Exactly solvable pieces for the mixed-spin (1, 1/2) Heisenberg model on a partly bond-decorated Union Jack lattice, J = (1, 1)

Spins 1 (A sites) and 1/2 (B and C sites) sit on the infinite Union Jack lattice with an extra site on each bond of one kind. Its 2D cell has four sites (A, B, C1, C2), and C1(0,1) is C1 shifted by (0,1) cells. Each cell's eight bonds form two symmetry classes:
class 1, J₁ = 1: A–C1, A–C1(0,1), A–C2, A–C2(−1,0) (making a connected net)
class 2, J₂ = 1: A–B, A–B(−1,0), A–B(0,−1), A–B(−1,−1) (original bonds, making a connected net)
H = Σ J Sᵢ·Sⱼ counts each bond once, with ħ = 1. Bound the ground-state energy per site, e.

Decimal bounds are rounded outwards (lower ones down, upper ones up). Gaps and percentages come from the printed numbers.

Let cₖ be the mean of ⟨S·S⟩ over class k. The classes have 1 and 1 bonds per site, so e = c₁ + c₂. An operator inequality on a small piece, averaged over its symmetry copies, constrains c₁ and c₂ in any state. Minimizing e under such constraints gives a lower bound. A piece's sites are numbered as listed, and a sum of spins shares its letter with its quantum number.

Single bonds allow −1 ≤ c₁, c₂ ≤ 1/2 for spins 1/2 and 1, so e ≥ −2, with the optimum c = (−1, −1).

Stars.
(a) On the eight-arm star {A, B, C1, C2, B(−1,0), B(0,−1), C1(0,1), C2(−1,0), B(−1,−1)}, K = S₂+…+S₉ and T = S₁+K give S₁·K = (1/2)T(T+1) − (1/2)K(K+1) − 1, with minimum −5 at (K, T) = (4, 3) (next −4 at (3, 2), then −3 at (2, 1)). Its bonds 1–3, 1–4, 1–7, 1–8 (class 1) and 1–2, 1–5, 1–6, 1–9 (class 2) give 4c₁ + 4c₂ ≥ −5, which the last optimum's −8 violates.
By (a), e = (1/4)(4c₁ + 4c₂) ≥ −5/4, now at c = (−5/8, −5/8).

Complete multipartite pieces.
(b) On the square {B, C2, A, A(1,0)} (opposite corners first), K = S₁+S₂, L = S₃+S₄ and T = K+L give K·L = (1/2)T(T+1) − (1/2)L(L+1) − (1/2)K(K+1), with minimum −3 at (K, L, T) = (1, 2, 1) (next −2 at (1, 1, 0)). Its bonds 2–3, 2–4 (class 1) and 1–3, 1–4 (class 2) give 2c₁ + 2c₂ ≥ −3, which the last optimum's −5/2 satisfies.
They gain nothing, as c = (−5/8, −5/8) still satisfies all 3 inequalities kept for these pieces. The others are 4c₂ ≥ −3, from equal weights on the square {B, B(0,−1), A, A(1,0)} (opposite corners first); and 2c₁ + 4c₂ ≥ −9/2, from equal weights on the complete bipartite graph of 2 + 3 sites {A, A(1,0), B, C2, B(0,−1)}.

Trial states give upper bounds.
Put B, C1 and C2 down and A up in every cell. Then 4 of 4 and 4 of 4 bonds are antiparallel, so c = (−1/2, −1/2) and e ≤ −1.
On each antiparallel bond, with i up and j down, now apply exp(−2iθ SˣᵢSʸⱼ), and write s = sin θ, u = cos θ. These gates commute, and a partner of spin S shortens a site's mean spin by u^(2S). Summing 2S over a site's partners gives m = 8 (A, B) and 4 (C1, C2). With g = uᵐ⁻¹, a gated bond's ⟨S·S⟩ is multiplied by gᵢgⱼ + s(gᵢ + gⱼ):
  c₁ = −(1/2)u¹⁰ − (1/2)su³ − (1/2)su⁷
  c₂ = −(1/2)u¹⁴ − su⁷
At s = 0.15, c ≈ (−0.58797, −0.56489) and e ≤ −1.1528.

Each row keeps the pieces above it, except in the last column. Gaps run from the exact fractions above to the −1.1528 of the gated state, relative to its magnitude.
pieces added | inequalities kept for these pieces (the strongest for each left side) | e ≥ | gap | e ≥ from these and single bonds
single bonds | 4 | −2.0000 | 73% | −2.0000
stars | 7 | −1.2500 | 8.4% | −1.2500
complete multipartite pieces | 3 | −1.2500 | 8.4% | −1.5000
The last column also rests on:
  for complete multipartite pieces, e = (1/2)(2c₁ + 2c₂) ≥ −3/2
Of the inequalities kept in all rows together, six aren't printed above, as no bound in the table needs them.

So −1.2500 ≤ e ≤ −1.1528. With e ≤ −1.1528, single bonds and the lettered inequalities force c₁ ≤ −0.152; c₂ ≤ −0.152.

Varying J₂ alone also uses:
  2c₁ ≥ −3/2, from equal weights on the two-arm star {C1, A, A(0,−1)}
  4c₂ ≥ −5/2, from equal weights on the four-arm star {B, A, A(1,0), A(0,1), A(1,1)}
The bound is then a broken line:
J₂ | optimal c | e ≥
0 to 1 | (−3/4, −1/2) | −3/4 − (1/2)J₂
1 to 2 | (−5/8, −5/8) | −5/8 − (5/8)J₂